Relaxation rate of a kinetically constrained spin chain

In equilibrium the sites of an infinite chain independently hold 0 or 1, with probabilities 1/3 and 2/3. Site i is redrawn at rate 1 in the surroundings ·11 and at rate 2 in the surroundings ·00, ·10 (the dot is site i), and is frozen otherwise. Bound the generator's gap Δ.

All bounds are rounded outwards (lower ones down, upper ones up). The percentage width comes from the printed bounds, as does the percentage after “at least”, which is rounded down.

Minus the generator is H = Σhᵢ, where hᵢ = g(1 − average over site i), and the rate g depends on the context, which is written with a dot for that site. A site with 11 on its right is always mobile, so that string can spread to free any site, and only constants are invariant.

On 2 free sites (in parentheses) between fixed ones, the nonzero blocks of H are
(00,01,10,11)00: [[8,−4,−4,0], [−2,6,0,−4], [−2,0,6,−4], [0,−2,−2,4]]/3, eigenvalues 0, 2 (×2), 4
(00,10)01 (and 1 more with this spectrum): [[4,−4], [−2,2]]/3, eigenvalues 0, 2
(00,01,10,11)10: [[4,−4,0,0], [−2,4,0,−2], [0,0,4,−4], [0,−1,−2,3]]/3, characteristic polynomial x(x − 2)(3x² − 9x + 4), eigenvalues 0, (9 − √33)/6, 2, (9 + √33)/6
(00,01,10,11)11: [[2,−2,0,0], [−1,3,0,−2], [0,0,2,−2], [0,−1,−1,2]]/3, characteristic polynomial x(x − 1)(3x² − 6x + 2), eigenvalues 0, (3 − √3)/3, 1, (3 + √3)/3

On 3 free sites, the slowest blocks of H are
(000,001,010,011,100,101,110,111)10: [[8,−4,0,0,−4,0,0,0], [−2,4,0,−2,0,0,0,0], [0,0,8,−4,0,0,−4,0], [0,−1,−2,5,0,0,0,−2], [−2,0,0,0,6,−4,0,0], [0,0,0,0,−2,4,0,−2], [0,0,−2,0,0,0,6,−4], [0,0,0,−1,0,−1,−2,4]]/3, characteristic polynomial x(x − 2)(3x² − 9x + 4)(27x⁴ − 270x³ + 918x² − 1200x + 488), eigenvalues 0, (9 − √33)/6, 0.746, 1.70, 2, …
(000,001,010,011,100,101,110,111)11: [[6,−2,0,0,−4,0,0,0], [−1,3,0,−2,0,0,0,0], [0,0,6,−2,0,0,−4,0], [0,−1,−1,4,0,0,0,−2], [−2,0,0,0,4,−2,0,0], [0,0,0,0,−1,3,0,−2], [0,0,−2,0,0,0,4,−2], [0,0,0,−1,0,−1,−1,3]]/3, characteristic polynomial x(x − 1)(3x² − 6x + 2)(27x⁴ − 216x³ + 603x² − 672x + 236), eigenvalues 0, (3 − √3)/3, 0.646, 1, (3 + √3)/3, …
(001,011,101,111)01: [[4,−4,0,0], [−2,4,0,−2], [0,0,4,−4], [0,−1,−2,3]]/3, characteristic polynomial x(x − 2)(3x² − 9x + 4), eigenvalues 0, (9 − √33)/6, 2, (9 + √33)/6

A short certificate, checked exactly, is M = 0.25{h₁,h₂} + 0.47{h₂,h₃} + 0.28{h₃,h₄} + 0.67{h₁,h₃} + 0.33{h₂,h₄} + {h₁,h₄} + ΣᵢΣ_P aᵢ(P) g(P) Pᵢ ≥ 0, where h = Σg(P) P, with one projector P for each context:
context | g | a₁, a₂, a₃, a₄ | g − Σa
·00 | 2 | 0.85, 0.44, 0.42, 0.01 | 0.28
·10 | 2 | 0.4, 0.45, 0.6, 0.27 | 0.28
·11 | 1 | 0.11, 0.25, 0.22, 0.14 | 0.28
The anticommutators have total weight 1 at each distance up to 3, as in H², and farther terms commute and have products ≥ 0. So the translates of M add up to at most H² − 0.28H, and Δ ≥ 0.28.

Upper bounds. A test function Σₓe^(ikx)uₓ gives Δ ≤ f/S, its Dirichlet form over its variance, per site. Below, [w] is 1 where the string w occurs and 0 elsewhere. For u = [101] at k = π, f sums probability × rate × |change|² over one direction of each move that contributes: 10(1→0)00 4/243 × 2/3 × 1; 10(1→0)10 8/243 × 2/3 × 1; 10(1→0)11 16/243 × 1/3 × 1; 1(1→0)10 8/81 × 2/3 × 1; 1(1→0)11 16/81 × 1/3 × 1. S is the Fourier sum of the covariances at all distances, and both come from unrounded values. The best few distinct bounds from each length of string, with k the best multiple of π/2 or π/3 for each u:
u | mean | covariance at distance 0, 1, … | k | S | f | Δ ≤
[0] | 1/3 | 2/9 | 0 | 2/9 | 20/81 | 10/9
[00] | 1/9 | 8/81, 2/81 | 0 | 4/27 | 40/243 | 10/9
[10] | 2/9 | 14/81, −4/81 | π | 22/81 | 68/243 | 34/33
[001] | 2/27 | 50/729, −4/729, −4/729 | π/3 | 50/729 | 52/729 | 26/25
[101] | 4/27 | 92/729, −16/729, 8/729 | π | 140/729 | 136/729 | 34/35
[0011] | 4/81 | 308/6561, −16/6561, −16/6561, −16/6561 | π/3 | 340/6561 | 136/2187 | 6/5
[00111] | 8/243 | 0.0318, −64/59049, −64/59049, −64/59049, … | π/3 | 2072/59049 | 344/6561 | 387/259
[001111] | 16/729 | 0.0215, −0.000482, −0.000482, −0.000482, … | π/3 | 0.0224 | 832/19683 | 1.89
Optimizing u on 2, 3, 7, 9 sites (2, 4, 64, 256 parameters, 0.5 s) gives Δ ≤ 1.02, 0.719, 0.68018, 0.68005.

Lower bounds. Let εₘ be the least nonzero level of m consecutive terms with the worst fixed boundary. Terms more than 2 apart commute, so their products are ≥ 0, and ‖h‖ ≤ 2. Squaring the block and adding its translates, as Knabe did, then gives Δ ≥ (mεₘ − 2² × 2)/(m − 2), which no length below makes positive. More flexibly, a semidefinite program makes Σᵢⱼhᵢhⱼ/(m − |i − j|) − γΣhᵢ/m + Y⊗1 − 1⊗Y ≥ 0 on the block, where Y acts on the excited states of m − 1 terms, within each class of strings that they connect. Over all translates Y cancels and only distant products are missing, so H² ≥ γH and Δ ≥ γ.
m | largest matrix | εₘ ≥ | that boundary | unknowns in Y | γ | seconds
3 | 8 | 0.4226 | …11 | 20 | 0.444 | 0.03
4 | 16 | 0.4226 | …11 | 96 | 0.566 | 0.04
5 | 32 | 0.4226 | …11 | 416 | 0.667 | 0.1
6 | 64 | 0.4226 | …11 | 1728 | 0.6774 | 1
7 | 128 | 0.4226 | …11 | 7040 | 0.67963 | 54
8 | 256 | 0.4226 | …11 | – | not run | 0.1

What mattered at m = 6. Each version of that inequality is limited by a worst block state (uncertified), whose products at distance 0, 1, … add up to about the best γ, in units of its energy. With Y = 0 it has ≈0, ≈0, ≈0, ≈0, 50, 50% of its energy on successive terms, whereas Y forces equal shares.
version | % of its energy in the leading contexts | products by distance | γ
Y = 0 | ·11: 100 | 1.000, −0.693, ≈0, ≈0, ≈0, ≈0 | 0.307
no products beyond distance 2 | ·11: 75, ·10: 16, ·00: 9 | 1.253, −0.447, −0.263 | 0.543
full | ·11: 69, ·10: 18, ·00: 13 | 1.306, −0.353, −0.335, 0.037, 0.021, 0.001 | 0.6774

So 0.67963 ≤ Δ ≤ 0.68005, a width of 0.062% of the upper bound. The level ε₈ ≤ 0.4227, with ≈0, ≈0, ≈0, ≈0, ≈0, ≈0, 50, 50% of its energy on successive terms, lies at least 37% below Δ: the ends put it inside the bulk gap.